Proving Temple's hypothesis for ¹A₁, ³B₂ and ¹B₂ in two electrons on three charges 3/2 (isosceles triangle with apex angle 120°, R = 2 bohr)

Two electrons move in the continuum around fixed point charges: X(1) and X(3) are each a distance R from X(2), at an angle of 120°, where R = 2. In atomic units Ĥ = h₁ + h₂ + 1/r₁₂, with h = −∇²/2 − (3/2)/r_X(1) − (3/2)/r_X(2) − (3/2)/r_X(3). Energies omit the Coulomb energy among the centres, 2·(9/4)/2 + (9/4)/3.464 ≈ 2.900. The point group is C2v, with X(1) at (0, 1.73, −0.33), X(2) at (0, 0, 0.67) and X(3) at (0, −1.73, −0.33). In each of the sectors ¹A₁ (totally symmetric), ³B₂ (transforming like y) and ¹B₂, the levels are E₀ ≤ E₁ ≤ …, with each multiplet counted once. How much repulsion must a bound on E₁ keep for Temple's inequality to bound E₀?

Bounds are rounded outwards (lower ones and ρ down, upper ones up). Gaps and widths come from the printed numbers, and the gaps are rounded up.

For a normalized ψ of K symmetrized correlated Gaussians, λ = ⟨Ĥ⟩ is an upper bound and r = (Ĥ − λ)ψ is the residual. If λ < ρ ≤ E₁, then (Ĥ − E₀)(Ĥ − ρ) ≥ 0, which gives Temple's E₀ ≥ λ − ‖r‖²/(ρ − λ). Even with half its kinetic energy, h is certified to stay above −4.1. So with T the electrons' kinetic energy and any s > 0, Ĥ + c ≥ (T + s)/2 for c = 8.2 + s/2. Dividing the product by Ĥ + c discounts the residual's short wavelengths, and gives the weighted bound E₀ ≥ λ − μ(ρ + c)/(ρ − λ) for a certified μ ≥ 2⟨r|(T + s)⁻¹|r⟩. Both norms are rounded up far enough to cover the rounding of λ.

The states of h below −0.502 are counted by the eigenvalues above 1 of its Birman–Schwinger kernel. Expanding that in 1518 Sturmians, with a bound on the rest, shows that eigenvalue number 29 is at most 0.976, so there are only 28: 12×a₁ + 7×b₂ + 6×b₁ + 3×a₂. Gaussian orbitals |i⟩ approximate those, and 3×b₁ + 3×b₂ + 5×a₁ + a₂ more, marked °, allow for correlation. Bounds on their residuals prove h ≥ Σ eᵢ|i⟩⟨i| − 0.502(1 − P), where P projects on all 40. These are the main ones used below, with their radius about the centre of charge, their mean inverse distance from each kind of centre (which shows where they sit) and their e:

orbital | √⟨r²⟩ | ⟨1/r_X(1)⟩ | ⟨1/r_X(2)⟩ | e
1a₁ | 1.34 | 0.63 | 1.27 | −2.7347
1b₂ | 1.93 | 0.95 | 0.54 | −2.2833
2a₁ | 1.89 | 0.81 | 0.93 | −2.0199
3a₁ | 2.3 | 0.49 | 0.53 | −1.3740
2b₂ | 2.6 | 0.46 | 0.50 | −1.1245
3b₂ | 3.8 | 0.38 | 0.33 | −0.9585
6a₁ | 3.8 | 0.32 | 0.38 | −0.8686
4b₂ | 3.4 | 0.41 | 0.36 | −0.7604
8b₂° | 3.1 | 0.78 | 0.51 | −0.4051
17a₁° | 3.5 | 0.48 | 1.20 | −0.0933

Without repulsion a configuration has its bare energy, the sum of its e. A state with an electron outside P is only known to lie above −2.7347 − 0.502 = −3.2367, a ceiling on every bound from these orbitals. Bazley's projection restores part of the repulsion: by Cauchy–Schwarz, 1/r₁₂ is at least the operator that is (Q r₁₂ Q)⁻¹ on a set Q of configurations and 0 elsewhere, so that replacement lowers every level. A bound is set either by an eigenvalue of the matrix inside Q or by something left outside. Q starts from the lowest two configurations. Each later step adds the lowest one outside if that holds the bound down, and otherwise the one that gains most at that step. The first few give a certificate: with their bare energies D on a diagonal and a rounded matrix M ≥ Q r₁₂ Q, completing squares in D + M⁻¹ − x leaves as many negative ones as there are eigenvalues below x. That is done with the exact M⁻¹ and shown rounded, without terms under 0.0005, and rounding M and x can leave it a little below the table's row for the same configurations. The conclusions use each table's last row, and not these short certificates. Each table also shows how far below λ the two bounds on E₀ fall with that ρ, rounded up.

¹A₁ has 17·18/2 (a₁⊗a₁) + 10·11/2 (b₂⊗b₂) + 9·10/2 (b₁⊗b₁) + 4·5/2 (a₂⊗a₂) = 263 configurations. With K = 256 (45 s), λ = −4.7933936, ‖r‖² = 0.0304, s = 2, c = 9.2 and μ = 2.34×10⁻⁶.

added to Q | its bare energy | ρ set by | ρ | ρ − λ | Temple gap | weighted gap
nothing |  | 1a₁ 2a₁ | −4.755 | 0.0383936 | 0.792 | 0.0002710
(1a₁)² | −2.7347 − 2.7347 = −5.4694 | 1a₁ 2a₁ | −4.755 | 0.0383936 | 0.792 | 0.0002710
1a₁ 2a₁ | −2.7347 − 2.0199 = −4.7546 | (1b₂)² | −4.567 | 0.2263936 | 0.135 | 0.0000479
(1b₂)² | −2.2833 − 2.2833 = −4.5666 | Q's matrix | −4.244 | 0.5493936 | 0.0554 | 0.0000212
(2a₁)² | −2.0199 − 2.0199 = −4.0398 | Q's matrix | −4.233 | 0.5603936 | 0.0543 | 0.0000208
1a₁ 6a₁ | −2.7347 − 0.8686 = −3.6033 | Q's matrix | −4.230 | 0.5633936 | 0.0540 | 0.0000207
1a₁ 17a₁° | −2.7347 − 0.0933 = −2.8280 | Q's matrix | −4.226 | 0.5673936 | 0.0536 | 0.0000206
all 263 |  | Q's matrix | −4.189 | 0.6043936 | 0.0503 | 0.0000195

Dropping the repulsion already gives ρ > λ. For the first three, with x = −4.245:

rows of M | rows of M⁻¹, to four decimals | diagonal of D + M⁻¹ − x
1.676  −0.449  0.391 | 0.6466  0.1267  −0.0684 | −0.5778
−0.449  1.910  −0.706 | 0.1267  0.6126  0.1604 | 0.1030
0.391  −0.706  2.388 | −0.0684  0.1604  0.4774 | 0.1558

The quadratic form is about −0.578(v₁ − 0.219v₂ + 0.118v₃)² + 0.164(v₃ + 0.887v₂)² + 0.0018v₂². Outside Q nothing is below 1a₁ 3a₁ at −4.1087, so E₁ ≥ −4.245, against the table's −4.244.

³B₂ has 17·10 (a₁⊗b₂) + 9·4 (b₁⊗a₂) = 206 configurations. With K = 256 (40 s), λ = −4.5949945, ‖r‖² = 0.0273, s = 2, c = 9.2 and μ = 1.36×10⁻⁶.

added to Q | its bare energy | ρ set by | ρ | ρ − λ | Temple gap | weighted gap
nothing |  | 1b₂ 2a₁ | −4.304 | 0.2909945 | 0.0939 | 0.0000229
1a₁ 1b₂ | −2.7347 − 2.2833 = −5.0180 | 1b₂ 2a₁ | −4.304 | 0.2909945 | 0.0939 | 0.0000229
1b₂ 2a₁ | −2.2833 − 2.0199 = −4.3032 | Q's matrix | −3.958 | 0.6369945 | 0.0429 | 0.0000112
2a₁ 3b₂ | −2.0199 − 0.9585 = −2.9784 | Q's matrix | −3.952 | 0.6429945 | 0.0425 | 0.0000112
2a₁ 2b₂ | −2.0199 − 1.1245 = −3.1444 | Q's matrix | −3.948 | 0.6469945 | 0.0422 | 0.0000111
2a₁ 4b₂ | −2.0199 − 0.7604 = −2.7803 | Q's matrix | −3.946 | 0.6489945 | 0.0421 | 0.0000111
2a₁ 8b₂° | −2.0199 − 0.4051 = −2.4250 | Q's matrix | −3.944 | 0.6509945 | 0.0420 | 0.0000110
all 206 |  | Q's matrix | −3.929 | 0.6659945 | 0.0410 | 0.0000108

Dropping the repulsion already gives ρ > λ. For the first three, with x = −3.954:

rows of M | rows of M⁻¹, to four decimals | diagonal of D + M⁻¹ − x
2.60  −0.56  −0.07 | 0.4012  0.0751  0.0159 | −0.6628
−0.56  3.09  −0.46 | 0.0751  0.3434  0.0415 | −0.0058
−0.07  −0.46  3.93 | 0.0159  0.0415  0.2596 | 1.2352

The quadratic form is about 1.235(v₃ + 0.013v₁ + 0.034v₂)² − 0.663(v₁ − 0.112v₂)² + 0.0012v₂². Outside Q nothing is below 1a₁ 2b₂ at −3.8592, so E₁ ≥ −3.954, against the table's −3.952.

¹B₂ has 17·10 (a₁⊗b₂) + 9·4 (b₁⊗a₂) = 206 configurations. With K = 256 (37 s), λ = −4.3927314, ‖r‖² = 0.0416, s = 2, c = 9.2 and μ = 1.89×10⁻⁶.

added to Q | its bare energy | ρ set by | ρ | ρ − λ | Temple gap | weighted gap
nothing |  | 1b₂ 2a₁ | −4.304 | 0.0887314 | 0.469 | 0.0001043
1a₁ 1b₂ | −2.7347 − 2.2833 = −5.0180 | 1b₂ 2a₁ | −4.304 | 0.0887314 | 0.469 | 0.0001043
1b₂ 2a₁ | −2.2833 − 2.0199 = −4.3032 | 1a₁ 2b₂ | −3.860 | 0.5327314 | 0.0781 | 0.0000190
1a₁ 2b₂ | −2.7347 − 1.1245 = −3.8592 | 1a₁ 3b₂ | −3.694 | 0.6987314 | 0.0596 | 0.0000149
1a₁ 3b₂ | −2.7347 − 0.9585 = −3.6932 | Q's matrix | −3.678 | 0.7147314 | 0.0583 | 0.0000147
2a₁ 2b₂ | −2.0199 − 1.1245 = −3.1444 | Q's matrix | −3.673 | 0.7197314 | 0.0578 | 0.0000146
1b₂ 6a₁ | −2.2833 − 0.8686 = −3.1519 | Q's matrix | −3.669 | 0.7237314 | 0.0575 | 0.0000145
all 206 |  | Q's matrix | −3.620 | 0.7727314 | 0.0539 | 0.0000137

Dropping the repulsion already gives ρ > λ. For the first three, with x = −3.679:

rows of M | rows of M⁻¹, to four decimals | diagonal of D + M⁻¹ − x
1.813  −0.435  0.198 | 0.5883  0.1408  −0.0266 | −0.7507
−0.435  1.756  −0.323 | 0.1408  0.6162  0.0642 | −0.0080
0.198  −0.323  2.664 | −0.0266  0.0642  0.3851 | 0.2049

The quadratic form is about −0.751(v₁ − 0.188v₂ + 0.035v₃)² + 0.206(v₃ + 0.288v₂)² + 0.0013v₂². Outside Q nothing is below 1a₁ 3b₂ at −3.6932, so E₁ ≥ −3.6932.

Below, E₀ is enclosed by λ and the smallest gap. Separate Ritz calculations bound E₁ from above. The width of E₀'s enclosure is given relative to the ionization energy (the ion's ground energy, from a separate trial function, less this level's upper bound: −2.733 + 4.793 = 2.060 for ¹A₁, −2.733 + 4.594 = 1.861 for ³B₂, −2.733 + 4.392 = 1.659 for ¹B₂).

sector | leading configurations of E₀ → E₁ (uncertified) | E₀ | width | E₁ | E₁ − E₀
¹A₁ | (1a₁)² (87%) → (1b₂)² (43%) | [−4.7934131, −4.7933936] | 0.00095% | [−4.189, −4.158] | [0.604, 0.636]
³B₂ | 1a₁ 1b₂ (97%) → 1b₂ 2a₁ (97%) | [−4.5950053, −4.5949945] | 0.00058% | [−3.929, −3.916] | [0.665, 0.680]
¹B₂ | 1a₁ 1b₂ (92%) → 1b₂ 2a₁ (65%) | [−4.3927451, −4.3927314] | 0.00083% | [−3.62, −3.577] | [0.772, 0.816]

The second Ritz value of ψ's Gaussians, −3.570 in ¹B₂, is above E₁ and would be a false ρ. The lowest triplet is ³B₂, as the same methods give ³A₁ ≥ −4.2903, ³B₁ ≥ −3.7286 and ³A₂ ≥ −3.4337.